Proving the ground-state spin of a ligand-bridged pair of ions of spin 1/2 and 3/2, with an extra electron as the hopping varies

The cluster has five orbitals and seven electrons, with model parameters in eV:
- ion A: orbital d₁ at ε = −2; U = 4
- ligand L: orbital p at ε = −4; U = 4
- ion B: orbitals d₁, d₂ and d₃ at ε = −6.8; U = 4, J = 0.8
Each atom has Σ εᵢnᵢ + U Σ nᵢ↑nᵢ↓, plus Kanamori's (U − 5J/2)nᵢnⱼ − 2J Sᵢ·Sⱼ + J(c†ᵢ↑c†ᵢ↓cⱼ↓cⱼ↑ + h.c.) for each pair of its orbitals. The hopping −t Σσ (c†ᵢσ cⱼσ + h.c.) has t = 1.2 for A(d₁)–L(p) and B(d₁)–L(p).

Let H(λ) be this Hamiltonian with every hopping multiplied by λ. E(S) is the finite model's lowest energy with seven electrons and total spin S. Which spin is lowest at each point of 0.4 ≤ λ ≤ 1.2?

Lower bounds are rounded down, intervals where the spin is proved are rounded inwards, and those that contain a crossing outwards. Percentages come from the printed intervals.

Values on a grid prove nothing in between, but each E is a minimum of functions linear in λ, and so is concave. It therefore lies above the chord through any two lower bounds, between their points, and below the straight line ⟨H(λ)⟩ of any one trial state, whose slope is that state's hopping energy per unit λ. The lower bounds below come from verified Cholesky factorizations (the numbers of multiplets are 40 for S = 1/2 and 10 for S = 3/2; 0.04 s in all), and the lines from the lowest state at each point, rounded upwards.

λ | E(1/2) ≥ | line above E(1/2) | E(3/2) ≥ | line above E(3/2)
0.4 | −19.7782 | −19.4242 − 0.8849λ | −19.8087 | −19.4273 − 0.9531λ
0.6 | −19.9971 | −19.2184 − 1.2976λ | −20.0272 | −19.3006 − 1.2107λ
0.75 | −20.2132 | −19.0284 − 1.5795λ | −20.2187 | −19.2178 − 1.3344λ
0.8 | −20.2944 | −18.9606 − 1.6671λ | −20.2862 | −19.193 − 1.3664λ
1.2 | −21.0838 | −18.3928 − 2.2424λ | −20.8688 | −19.0407 − 1.5233λ

The lines above E(1/2) from λ = 0.8 and 1.2 meet at λ ≈ 0.98696, at a height of −20.6060. The rival chord, under E(3/2), is at −20.5585 there and clears both ends too, so S = 1/2 on that whole interval. Between λ = 0.75 and 0.8, the chord under E(1/2) minus the line −19.2178 − 1.3344λ above E(3/2) goes from 0.0054 to −0.00908, which gives S = 3/2 from 0.75 up to 0.768. Between λ = 0.8 and 0.75, the chord under E(3/2) minus the line −18.9606 − 1.6671λ above E(1/2) goes from 0.00808 to −0.007775, which gives S = 1/2 from 0.8 down to 0.775. The points were chosen one at a time, each near the middle of a long stretch that was still open. Using every interval's chords and the lines from its two ends, they decide this much:

point added | proved | share of the range left open
0.4 and 1.2 | S = 3/2 on (0.4, 0.444); S = 1/2 on (0.966, 1.2) | 65%
0.8 | S = 3/2 on (0.4, 0.489); S = 1/2 on (0.783, 1.2) | 37%
0.6 | S = 3/2 on (0.4, 0.731); S = 1/2 on (0.779, 1.2) | 6.0%
0.75 | S = 3/2 on (0.4, 0.768); S = 1/2 on (0.775, 1.2) | 0.88%

The quartet and the doublet cross somewhere in 0.768 ≤ λ ≤ 0.775. At λ = 0.75 their lines' slopes are −1.3344 and −1.5795, so raising λ favours the doublet.